A lower bound worked in full for trisilane (H₃SiSiH₂SiH₃), (4e, 4o)

The model geometry is C2v, with these bond lengths in Å: Si1–Si2, Si2–Si3 2.31; Si1–H1, Si1–H2, Si3–H7, Si3–H8 1.47; Si1–H3, Si3–H6 1.46; Si2–H4, Si2–H5 1.47. Angles: Si3–Si2–Si1 116°, H4–Si2–Si1 109°, H3–Si1–Si2 114°, H1–Si1–Si2 112°. Dihedrals: H1–Si1–Si2–Si3 −59°, Si3–Si2–Si1–H3 180°, H4–Si2–Si1–H3 about −57°. H is the Coulomb Hamiltonian of 4 electrons in the 4 natural orbitals of a ¹A₁ CASSCF/cc-pVDZ solution, with 23 inner orbitals (10 a₁, 2 a₂, 3 b₁, 8 b₂) kept full.

Orbitals (C2v labels; main atomic weights):
1 (a₁): σ(Si2–H4, Si2–H5); H4/H5 1s 52%, Si2 3p 30%
2 (b₁): σ(Si2–H4, Si2–H5); H4/H5 1s 57%, Si2 3p 42%
3 (a₁): σ*(Si2–H4, Si2–H5); H4/H5 1s 43%, Si2 3s 27%
4 (b₁): σ*(Si2–H4, Si2–H5); Si2 3p 51%, H4/H5 1s 41%

With E_pq = Σ_σ a†_pσ a_qσ, and leaving out the constant energy of the nuclei and inner orbitals, H = Σ h_pq E_pq + ½ Σ (pq|rs)(E_pq E_rs − δ_qr E_ps). The integrals below, rounded to whole millihartrees (mEh), define this finite model, whose lower bounds say nothing about the continuum. Those not related to them by permutation symmetry are zero.
h₁₁ = −1681, h₂₂ = −1584, h₃₃ = −994, h₄₄ = −911, h₁₃ = 9, h₂₄ = 82
(11|11) = 434, (22|22) = 418, (33|33) = 465, (44|44) = 411, (11|22) = 414, (11|33) = 436, (11|44) = 390, (22|33) = 421, (22|44) = 399, (33|44) = 414
(12|12) = 146, (13|13) = 79, (14|14) = 54, (23|23) = 79, (24|24) = 79, (34|34) = 133
(11|13) = −15, (11|24) = −49, (12|14) = −62, (12|23) = −82, (12|34) = 128, (13|22) = −39, (13|24) = 63, (13|33) = −34, (13|44) = −38, (14|23) = 63, (14|34) = −69, (22|24) = −47, (23|34) = −90, (24|33) = −67, (24|44) = −37

Enclose its lowest singlet energy E by a trial state and a certificate short enough to check.

Energy bounds are rounded outwards (lower ones down, upper ones up), and floors on eigenvalues and the certificate's constant are rounded down. Gaps come from the printed energies.

The determinant Φ with occupations |2200⟩ has E₀ = 2h₁₁ + 2h₂₂ + (11|11) + (22|22) + 4(11|22) − 2(12|12) = −4314. These orthogonal functions have its spin:
E₄₂²Φ/2, with coupling to Φ (24|24) = 79, lies −2h₂₂ + 2h₄₄ − (22|22) + (44|44) − 4(11|22) + 4(11|44) + 2(12|12) − 2(14|14) = 1427 above it
E₃₁²Φ/2, with coupling to Φ (13|13) = 79, lies −2h₁₁ + 2h₃₃ − (11|11) + (33|33) − 4(11|22) + 4(22|33) + 2(12|12) − 2(23|23) = 1567 above it
E₃₂E₄₁Φ, with squared norm 4 and coupling to Φ −2(13|24) + 4(14|23) = 126
E₃₂²Φ/2, with coupling to Φ (23|23) = 79
E₄₁²Φ/2, with coupling to Φ (14|14) = 54
On Φ and these, H − E₀ has the lower triangle [0; 79, 1427; 79, 0, 1567; 126, −382, −382, 6130; 79, 133, 146, −4, 1449; 54, 146, 133, −4, 0, 1591]. The coefficients 1, −0.06, −0.05, −0.03, −0.04, −0.02 give E ≤ −4314 − 16.5903/1.0117 ≤ −4330.39. Full CI, which is numerically exact, gives E ≤ −4340.953, so the correlation energy E₀ − E is 26.953 mEh.

On 4 electrons, H is a sum over pairs of K = (h + h′)/3 + v, where h and h′ act on the pair's two electrons and v is their repulsion. A singlet has on average 3 singlet and 3 triplet pairs. Each costs at least K's lowest eigenvalue for its spin (the D condition). The normalized pair 11 has 2×(−1681)/3 + 434 = −686.7, and 12 has (−1681 − 1584)/3 + 414 ± 146. Here are K's blocks, as rounded lower triangles, each with a floor on its eigenvalues that was proved by exact elimination.
Singlet 11, 13, 22, 24, 33, 44: [−686.7; −17.0, −376.7; 146.0, −116.0, −638.0; −87.7, 191.0, −27.8, −353.7; 79.0, −43.8, 79.0, −127.3, −197.7; 54.0, −97.6, 79.0, −13.7, 133.0, −196.3] ≥ −833.2
Singlet 12, 14, 23, 34: [−528.3; −83.7, −420.0; −118.0, 191.0, −359.3; 126.0, −104.0, −129.7, −88.0] ≥ −599.2
Triplet 12, 14, 23, 34: [−820.3; 40.3, −528.0; −46.0, 65.0, −517.3; 0, 34.0, −50.3, −354.0] ≥ −835.9
Triplet 13, 24: [−534.7; 65.0, −511.7] ≥ −589.3
So E ≥ −3×833.2 − 3×835.9 = −5007.3, a gap of 2472% of the correlation energy.

Holes give the Q condition. The full shell has the Fock elements F₁₁ = −1681 + 434 + 2×414 − 146 + 2×436 − 79 + 2×390 − 54 = 954, F₂₂ = −1584 + 418 + 2×414 − 146 + 2×421 − 79 + 2×399 − 79 = 998, F₃₃ = −994 + 465 + 2×436 − 79 + 2×421 − 79 + 2×414 − 133 = 1722, F₄₄ = −911 + 411 + 2×390 − 54 + 2×399 − 79 + 2×414 − 133 = 1640, F₁₃ = −43 and F₂₄ = −82, and the energy tr(h + F) = 144. Its 4 holes have −F for h and the same repulsion, and form 3 singlet and 3 triplet pairs.
Singlet 11, 13, 22, 24, 33, 44: [−202.0; −0.9, −377.0; 146.0, −116.0, −247.3; −87.7, 191.0, −27.8, −401.3; 79.0, −27.8, 79.0, −127.3, −683.0; 54.0, −97.6, 79.0, −13.7, 133.0, −682.3] ≥ −849.1
Singlet 12, 14, 23, 34: [−90.7; −83.7, −420.7; −106.7, 191.0, −406.7; 126.0, −92.7, −129.7, −573.7] ≥ −652.4
Triplet 12, 14, 23, 34: [−382.7; 40.3, −528.7; −57.3, 65.0, −564.7; 0, 45.3, −50.3, −839.7] ≥ −859.2
Triplet 13, 24: [−535.0; 65.0, −559.3] ≥ −613.3
So E ≥ 144 − 3×849.1 − 3×859.2 = −4980.9, a gap of 2374%.

Subtracting squares first does better. Let γ_pq = ⟨E_pq⟩ and Γ_pq,rs = Σ_στ ⟨a†_pσ a†_qτ a_sτ a_rσ⟩ = Γ_qp,sr = Γ_rs,pq in a real state, so that ⟨H⟩ = Σ h_pq γ_pq + ½ Σ (pr|qs) Γ_pq,rs. ‖B‖² is ⟨B†B⟩ summed over any spin components, P†_pq = a†_p↑a†_q↓ + a†_q↑a†_p↓ (one term if p = q), and σ_pq = a†_p σ a_q with Pauli's matrices.
s₁ = ‖P†₁₂ − 0.76P†₂₃ − 0.73P†₁₄ + 0.1P†₃₄‖² = 4.241 − 1.5329γ₁₁ − 1.5776γ₂₂ − 0.5876γ₃₃ − 0.5429γ₄₄ + 1.666γ₁₃ + 1.612γ₂₄ + Γ₁₂,₁₂ + Γ₁₂,₂₁ + 0.5329Γ₁₄,₁₄ + 0.5329Γ₁₄,₄₁ + 0.5776Γ₂₃,₂₃ + 0.5776Γ₂₃,₃₂ + 0.01Γ₃₄,₃₄ + 0.01Γ₃₄,₄₃ − 1.46Γ₁₂,₁₄ − 1.52Γ₁₂,₂₃ − 1.52Γ₁₂,₃₂ + 0.2Γ₁₂,₃₄ − 1.46Γ₁₂,₄₁ + 0.2Γ₁₂,₄₃ + 1.1096Γ₁₄,₂₃ + 1.1096Γ₁₄,₃₂ − 0.146Γ₁₄,₃₄ − 0.146Γ₁₄,₄₃ − 0.152Γ₂₃,₃₄ − 0.152Γ₂₃,₄₃
s₂ = ‖P†₂₂ + 0.98P†₁₁ + 0.13P†₃₃ + 0.1P†₄₄‖² = 1.9873 − 0.9604γ₁₁ − γ₂₂ − 0.0169γ₃₃ − 0.01γ₄₄ + 0.4802Γ₁₁,₁₁ + 0.5Γ₂₂,₂₂ + 0.00845Γ₃₃,₃₃ + 0.005Γ₄₄,₄₄ + 0.98Γ₁₁,₂₂ + 0.1274Γ₁₁,₃₃ + 0.098Γ₁₁,₄₄ + 0.13Γ₂₂,₃₃ + 0.1Γ₂₂,₄₄ + 0.013Γ₃₃,₄₄
s₃ = ‖P†₁₂ + 0.91P†₁₄ + 0.45P†₂₃ + 0.08P†₃₄‖² = 4.074 − 1.8281γ₁₁ − 1.2025γ₂₂ − 0.2089γ₃₃ − 0.8345γ₄₄ − 1.0456γ₁₃ − 1.892γ₂₄ + Γ₁₂,₁₂ + Γ₁₂,₂₁ + 0.8281Γ₁₄,₁₄ + 0.8281Γ₁₄,₄₁ + 0.2025Γ₂₃,₂₃ + 0.2025Γ₂₃,₃₂ + 0.0064Γ₃₄,₃₄ + 0.0064Γ₃₄,₄₃ + 1.82Γ₁₂,₁₄ + 0.9Γ₁₂,₂₃ + 0.9Γ₁₂,₃₂ + 0.16Γ₁₂,₃₄ + 1.82Γ₁₂,₄₁ + 0.16Γ₁₂,₄₃ + 0.819Γ₁₄,₂₃ + 0.819Γ₁₄,₃₂ + 0.1456Γ₁₄,₃₄ + 0.1456Γ₁₄,₄₃ + 0.072Γ₂₃,₃₄ + 0.072Γ₂₃,₄₃
s₄ = ‖P†₁₃ + 0.71P†₂₄ − 0.6P†₂₂ − 0.05P†₄₄‖² = 3.3707 − γ₁₁ − 0.8641γ₂₂ − γ₃₃ − 0.5066γ₄₄ + 0.923γ₂₄ + Γ₁₃,₁₃ + Γ₁₃,₃₁ + 0.18Γ₂₂,₂₂ + 0.5041Γ₂₄,₂₄ + 0.5041Γ₂₄,₄₂ + 0.00125Γ₄₄,₄₄ − 1.2Γ₁₃,₂₂ + 1.42Γ₁₃,₂₄ + 1.42Γ₁₃,₄₂ − 0.1Γ₁₃,₄₄ − 0.852Γ₂₂,₂₄ + 0.03Γ₂₂,₄₄ − 0.071Γ₂₄,₄₄
s₅ = ‖P†₂₄ + 0.94P†₁₃ − 0.74P†₁₁ − 0.07P†₃₃‖² = 4.3197 − 1.4312γ₁₁ − γ₂₂ − 0.8885γ₃₃ − γ₄₄ + 1.5228γ₁₃ + 0.2738Γ₁₁,₁₁ + 0.8836Γ₁₃,₁₃ + 0.8836Γ₁₃,₃₁ + Γ₂₄,₂₄ + Γ₂₄,₄₂ + 0.00245Γ₃₃,₃₃ − 1.3912Γ₁₁,₁₃ − 1.48Γ₁₁,₂₄ + 0.0518Γ₁₁,₃₃ + 1.88Γ₁₃,₂₄ − 0.1316Γ₁₃,₃₃ + 1.88Γ₁₃,₄₂ − 0.14Γ₂₄,₃₃
s₆ = ‖σ₁₃ + 0.95σ₂₄ − 0.11σ₃₁ − 0.11σ₄₂‖² = 0.0363γ₁₁ + 0.0363γ₂₂ + 3γ₃₃ + 2.7075γ₄₄ − 2.0242Γ₁₃,₁₃ − 1.0121Γ₁₃,₃₁ − 1.8292Γ₂₄,₂₄ − 0.9146Γ₂₄,₄₂ + 0.66Γ₁₁,₃₃ + 0.429Γ₁₂,₃₄ + 0.858Γ₁₂,₄₃ − 3.8484Γ₁₄,₂₃ − 1.9242Γ₁₄,₃₂ + 0.627Γ₂₂,₄₄
s₇ = ‖σ₂₃ + 0.89σ₁₄ − 0.1σ₃₂ − 0.07σ₄₁‖² = 0.0147γ₁₁ + 0.03γ₂₂ + 3γ₃₃ + 2.3763γ₄₄ − 1.594Γ₁₄,₁₄ − 0.797Γ₁₄,₄₁ − 2.02Γ₂₃,₂₃ − 1.01Γ₂₃,₃₂ + 0.3738Γ₁₁,₄₄ + 0.636Γ₁₂,₃₄ + 0.318Γ₁₂,₄₃ − 3.588Γ₁₃,₂₄ − 1.794Γ₁₃,₄₂ + 0.6Γ₂₂,₃₃
s₈ = ‖P†₂₃ − 0.74P†₁₄ + 0.22P†₁₂ + 0.02P†₃₄‖² = 3.1928 − 0.596γ₁₁ − 1.0484γ₂₂ − 1.0004γ₃₃ − 0.548γ₄₄ − 0.4104γ₁₃ + 0.2856γ₂₄ + 0.0484Γ₁₂,₁₂ + 0.0484Γ₁₂,₂₁ + 0.5476Γ₁₄,₁₄ + 0.5476Γ₁₄,₄₁ + Γ₂₃,₂₃ + Γ₂₃,₃₂ + 0.0004Γ₃₄,₃₄ + 0.0004Γ₃₄,₄₃ − 0.3256Γ₁₂,₁₄ + 0.44Γ₁₂,₂₃ + 0.44Γ₁₂,₃₂ + 0.0088Γ₁₂,₃₄ − 0.3256Γ₁₂,₄₁ + 0.0088Γ₁₂,₄₃ − 1.48Γ₁₄,₂₃ − 1.48Γ₁₄,₃₂ − 0.0296Γ₁₄,₃₄ − 0.0296Γ₁₄,₄₃ + 0.04Γ₂₃,₃₄ + 0.04Γ₂₃,₄₃
s₉ = ‖E₂₄ + 0.07E₃₁ + 0.07E₄₂‖² = 0.0049γ₁₁ + 0.0049γ₂₂ + γ₄₄ + 0.0049Γ₁₃,₃₁ + 1.0049Γ₂₄,₄₂ + 0.14Γ₁₂,₃₄ + 0.0098Γ₁₄,₃₂ + 0.14Γ₂₂,₄₄

In ⟨H⟩ − 122.9s₁ − 147s₂ − 37s₃ − 122s₄ − 73s₅ − 58.7s₆ − 64.5s₇ − 6s₈ − 32.3s₉, these coefficients change:
constant: −4.241×122.9 − 1.9873×147 − 4.074×37 − 3.3707×122 − 4.3197×73 − 3.1928×6 ≥ −1709.82
γ₁₁: −1681 + 1.5329×122.9 + 0.9604×147 + 1.8281×37 + 122 + 1.4312×73 − 0.0363×58.7 − 0.0147×64.5 + 0.596×6 − 0.0049×32.3 ≈ −1056.97
γ₂₂: −1584 + 1.5776×122.9 + 147 + 1.2025×37 + 0.8641×122 + 73 − 0.0363×58.7 − 0.03×64.5 + 1.0484×6 − 0.0049×32.3 ≈ −1018.13
γ₃₃: −994 + 0.5876×122.9 + 0.0169×147 + 0.2089×37 + 122 + 0.8885×73 − 3×58.7 − 3×64.5 + 1.0004×6 ≈ −1088.31
γ₄₄: −911 + 0.5429×122.9 + 0.01×147 + 0.8345×37 + 0.5066×122 + 73 − 2.7075×58.7 − 2.3763×64.5 + 0.548×6 − 32.3 ≈ −1018.34
γ₁₃: 18 − 1.666×122.9 + 1.0456×37 − 1.5228×73 + 0.4104×6 ≈ −256.77
γ₂₄: 164 − 1.612×122.9 + 1.892×37 − 0.923×122 − 0.2856×6 ≈ −78.43
Γ₁₁,₁₁: 217 − 0.4802×147 − 0.2738×73 ≈ 126.42
Γ₁₂,₁₂: 414 − 122.9 − 37 − 0.0484×6 ≈ 253.81
Γ₁₂,₂₁: 146 − 122.9 − 37 − 0.0484×6 ≈ −14.19
Γ₁₃,₁₃: 436 − 122 − 0.8836×73 + 2.0242×58.7 ≈ 368.32
Γ₁₃,₃₁: 79 − 122 − 0.8836×73 + 1.0121×58.7 − 0.0049×32.3 ≈ −48.25
Γ₁₄,₁₄: 390 − 0.5329×122.9 − 0.8281×37 + 1.594×64.5 − 0.5476×6 ≈ 393.39
Γ₁₄,₄₁: 54 − 0.5329×122.9 − 0.8281×37 + 0.797×64.5 − 0.5476×6 ≈ 5.99
Γ₂₂,₂₂: 209 − 0.5×147 − 0.18×122 = 113.54
Γ₂₃,₂₃: 421 − 0.5776×122.9 − 0.2025×37 + 2.02×64.5 − 6 ≈ 466.81
Γ₂₃,₃₂: 79 − 0.5776×122.9 − 0.2025×37 + 1.01×64.5 − 6 ≈ 59.67
Γ₂₄,₂₄: 399 − 0.5041×122 − 73 + 1.8292×58.7 ≈ 371.87
Γ₂₄,₄₂: 79 − 0.5041×122 − 73 + 0.9146×58.7 − 1.0049×32.3 ≈ −34.27
Γ₃₃,₃₃: 232.5 − 0.00845×147 − 0.00245×73 ≈ 231.08
Γ₃₄,₃₄: 414 − 0.01×122.9 − 0.0064×37 − 0.0004×6 ≈ 412.53
Γ₃₄,₄₃: 133 − 0.01×122.9 − 0.0064×37 − 0.0004×6 ≈ 131.53
Γ₄₄,₄₄: 205.5 − 0.005×147 − 0.00125×122 ≈ 204.61
Γ₁₁,₁₃: −30 + 1.3912×73 ≈ 71.56
Γ₁₁,₂₂: 146 − 0.98×147 = 1.94
Γ₁₁,₂₄: −124 + 1.48×73 = −15.96
Γ₁₁,₃₃: 79 − 0.1274×147 − 0.0518×73 − 0.66×58.7 ≈ 17.75
Γ₁₁,₄₄: 54 − 0.098×147 − 0.3738×64.5 ≈ 15.48
Γ₁₂,₁₄: −98 + 1.46×122.9 − 1.82×37 + 0.3256×6 ≈ 16.05
Γ₁₂,₂₃: −164 + 1.52×122.9 − 0.9×37 − 0.44×6 ≈ −13.13
Γ₁₂,₃₂: −78 + 1.52×122.9 − 0.9×37 − 0.44×6 ≈ 72.87
Γ₁₂,₃₄: 126 − 0.2×122.9 − 0.16×37 − 0.429×58.7 − 0.636×64.5 − 0.0088×6 − 0.14×32.3 ≈ 24.72
Γ₁₂,₄₁: −124 + 1.46×122.9 − 1.82×37 + 0.3256×6 ≈ −9.95
Γ₁₂,₄₃: 126 − 0.2×122.9 − 0.16×37 − 0.858×58.7 − 0.318×64.5 − 0.0088×6 ≈ 24.57
Γ₁₃,₂₂: −164 + 1.2×122 = −17.6
Γ₁₃,₂₄: 256 − 1.42×122 − 1.88×73 + 3.588×64.5 ≈ 176.95
Γ₁₃,₃₃: −68 + 0.1316×73 ≈ −58.39
Γ₁₃,₄₂: 126 − 1.42×122 − 1.88×73 + 1.794×64.5 ≈ −68.77
Γ₁₃,₄₄: −138 + 0.1×122 = −125.8
Γ₁₄,₂₃: 256 − 1.1096×122.9 − 0.819×37 + 3.8484×58.7 + 1.48×6 ≈ 324.11
Γ₁₄,₃₂: 126 − 1.1096×122.9 − 0.819×37 + 1.9242×58.7 + 1.48×6 − 0.0098×32.3 ≈ 80.84
Γ₁₄,₃₄: −76 + 0.146×122.9 − 0.1456×37 + 0.0296×6 ≈ −63.27
Γ₁₄,₄₃: −138 + 0.146×122.9 − 0.1456×37 + 0.0296×6 ≈ −125.27
Γ₂₂,₂₄: −94 + 0.852×122 ≈ 9.94
Γ₂₂,₃₃: 79 − 0.13×147 − 0.6×64.5 = 21.19
Γ₂₂,₄₄: 79 − 0.1×147 − 0.03×122 − 0.627×58.7 − 0.14×32.3 ≈ 19.31
Γ₂₃,₃₄: −180 + 0.152×122.9 − 0.072×37 − 0.04×6 ≈ −164.22
Γ₂₃,₄₃: −134 + 0.152×122.9 − 0.072×37 − 0.04×6 ≈ −118.22
Γ₂₄,₃₃: −180 + 0.14×73 = −169.78
Γ₂₄,₄₄: −74 + 0.071×122 ≈ −65.34
Γ₃₃,₄₄: 133 − 0.013×147 ≈ 131.09
Sharing each, unrounded, among its equal moments gives new integrals, and a new K.
Singlet 11, 13, 22, 24, 33, 44: [−451.80; −9.92, −395.03; 1.94, −12.45, −451.68; −11.29, 54.09, −11.45, −341.22; 17.75, −101.81, 21.19, −120.05, −263.38; 15.48, −88.95, 19.31, −64.69, 131.09, −269.67] ≥ −454.34
Singlet 12, 14, 23, 34: [−452.08; −10.02, −292.39; −12.93, 202.47, −175.67; 24.65, −137.06, −154.29, −158.15] ≥ −454.31
Triplet 12, 14, 23, 34: [−423.70; −0.07, −304.36; −0.21, 121.63, −295.00; 0.07, −11.79, −9.93, −421.22] ≥ −423.75
Triplet 13, 24: [−298.52; 122.86, −272.68] ≥ −409.14
So E ≥ −1709.82 − 3×454.34 − 3×423.75 = −4344.09, a gap of 12%, and with the short trial state −4344.09 ≤ E ≤ −4330.39.

What each square buys, with the weights optimized afresh each time:
square | E ≥ with those up to it | E ≥ with all but it
s₁ | −4678 | −4642
s₂ | −4485.5 | −4625
s₃ | −4442.8 | −4426.2
s₄ | −4409.4 | −4412.5
s₅ | −4376.3 | −4384.9
s₆ | −4361.1 | −4369.2
s₇ | −4346.1 | −4361.1
s₈ | −4344.6 | −4345.3
s₉ | −4343.8 | −4344.6

A semidefinite program over all squares of aa, a†a† and a†a (DQG) certifies −4341.293 (a gap of 1.3%, in 0.07 s). Adding T1 and T2′, the sums of two squares of cubic operators whose three-electron terms cancel, gives −4340.954 (exact but for rounding).